Ground-state phase diagram of the Ising model on the stuffed honeycomb lattice

The infinite stuffed honeycomb lattice consists of the integer points (x, y), of type A where x − y is divisible by 3 and B elsewhere, with metric R² = x² + xy + y². Each site has a spin σ = ±1, and H = Σ J σᵢσⱼ + Σ Y σᵢσⱼσₖσₗ, counting each pair once, with couplings labelled by symmetry class. Y acts on every image of the rhombus (0,0), (1,0), (−1,1), (0,1) (2 per site).

class | R² | example | pairs per site
1 | 1 | (0,0) to (1,0), A–B | 2
1′ | 1 | (1,0) to (0,1), B–B | 1
2 | 3 | (2,0) to (0,1), B–B | 2

Bound the ground-state energy per site, E₀, for all real J₁, J₁′, J₂ and Y.

With spatial averages C = ⟨σᵢσⱼ⟩ and U = ⟨σᵢσⱼσₖσₗ⟩, the energy per site is E = 2J₁C₁ + J₁′C₁′ + 2J₂C₂ + 2YU. An inequality that holds in every state of a small cluster can be averaged over all the cluster's symmetry images. That makes it a linear constraint on these moments in any configuration, periodic or not. Below, a, b, c, … are the values on a cluster's sites, in order, and brackets give the classes of their pairs.

On the equilateral triangle a (2,0), b (0,1), c (1,2) [all pairs in class 2], ⟨(a+b+c)²⟩ = 3 + 6C₂ ≥ 1, as the sum is odd, so L₁ = 1 + 3C₂ ≥ 0.
On the rhombus a (0,0), b (1,0), c (−1,1), d (0,1), add these lines, whose means follow the arrows:
  −ad → −C₁
  −bc → −C₂
  abcd → U
Over 2⁴ states the least sum is −1, so L₂ = 1 − C₁ − C₂ + U ≥ 0.
On the sites of L₂, add:
  ad → C₁
  −bc → −C₂
  −abcd → −U
Over 2⁴ states the least sum is −1, so L₃ = 1 + C₁ − C₂ − U ≥ 0.
On the rhombus a (0,0), b (1,0), c (−1,1), d (0,1) [ab, ac, ad in class 1; bd, cd in 1′; bc in 2; abcd in U], ⟨(1−a)(1+b)(1+c)(1−d) + (1+a)(1−b)(1−c)(1+d)⟩ = 2 − 2C₁ − 4C₁′ + 2C₂ + 2U, so L₄ = 1 − C₁ − 2C₁′ + C₂ + U ≥ 0.
On the sites of L₄, ⟨(1−a)(1−b)(1−c)(1+d) + (1+a)(1+b)(1+c)(1−d)⟩ = 2 + 2C₁ − 4C₁′ + 2C₂ − 2U, so L₅ = 1 + C₁ − 2C₁′ + C₂ − U ≥ 0.
On the sites of L₄, ⟨(1−a)(1+b)(1+c)(1+d) + (1+a)(1−b)(1−c)(1−d)⟩ = 2 − 6C₁ + 4C₁′ + 2C₂ − 2U, so L₆ = 1 − 3C₁ + 2C₁′ + C₂ − U ≥ 0.
On the sites of L₄, ⟨(1−a)(1−b)(1−c)(1−d) + (1+a)(1+b)(1+c)(1+d)⟩ = 2 + 6C₁ + 4C₁′ + 2C₂ + 2U, so L₇ = 1 + 3C₁ + 2C₁′ + C₂ + U ≥ 0.

These enclose a polytope with 7 vertices. As E is linear, its least value at a vertex bounds E₀ from below.

vertex | k with Lₖ = 0 | C₁ | C₁′ | C₂ | U | E
I | 2, 3, 4, 5, 6 | 1 | 1 | 1 | 1 | 2J₁ + J₁′ + 2J₂ + 2Y
II | 2, 3, 6, 7 | 0 | −1 | 1 | 0 | 2J₂ − J₁′
III | 2, 3, 4, 5, 7 | −1 | 1 | 1 | −1 | J₁′ + 2J₂ − 2J₁ − 2Y
IV | 1, 2, 4, 6, 7 | 1/3 | −1/3 | −1/3 | −1 | (2J₁ − J₁′ − 2J₂ − 6Y)/3
V | 1, 3, 5, 6, 7 | −1/3 | −1/3 | −1/3 | 1 | (6Y − 2J₁ − J₁′ − 2J₂)/3
VI | 1, 4, 5, 6 | 1/3 | 1/3 | −1/3 | 1/3 | (2J₁ + J₁′ − 2J₂ + 2Y)/3
VII | 1, 4, 5, 7 | −1/3 | 1/3 | −1/3 | −1/3 | (J₁′ − 2J₁ − 2J₂ − 2Y)/3

Periodic structures realize these:
I: σ = +1 everywhere.
II: σ = −1 only where x − y ≡ 2 mod 3 (3-site cell).
III: σ = +1 on type A and σ = −1 on type B.
IV: σ = −1 only where x − y ≡ 0, 1, 5 mod 6 (6-site cell).
V: σ = −1 only where x + y ≡ 0 mod 2 (6-site cell).
VI: σ = −1 only where y ≡ 0, 1 mod 4 (12-site cell).
VII: σ = −1 only where 4x − y ≡ 0, 1, 2, 3, 5, 10 mod 12 (12-site cell).

As all 7 are realized, the bound is always exact. A realized vertex is a ground state wherever no adjacent vertex (in brackets) is lower, for example:
V: 2J₁ + J₁′ + 2J₂ ≥ 0 (I), J₁ + 4J₂ ≥ J₁′ + 3Y (II), J₁′ + 2J₂ ≥ J₁ + 3Y (III), J₁ ≥ 3Y (IV), 2J₁ + J₁′ ≥ 2Y (VI), J₁′ ≥ 4Y (VII).
VI: 2J₁ + J₁′ + 4J₂ + 2Y ≥ 0 (I), J₁′ + 4Y ≤ 0 (IV), 2Y ≥ 2J₁ + J₁′ (V), J₁ + Y ≤ 0 (VII).
VII: J₁′ + 4J₂ ≥ 2J₁ + 2Y (III), 2J₁ ≥ J₁′ + 2Y (IV), 4Y ≥ J₁′ (V), J₁ + Y ≥ 0 (VI).

The last table starts from the box in which each moment has its own range, and admits the Lₖ by cluster size. It counts the region's vertices and those that a structure realizes. The searches whose results were kept took 0.09 s, with candidate clusters and inequalities already listed.

inequalities | vertices | realized | relative volume
none | 16 | 2 | 18.7
up to 3 sites | 16 | 2 | 12.5
up to 4 sites | 7 | 7 | 1.00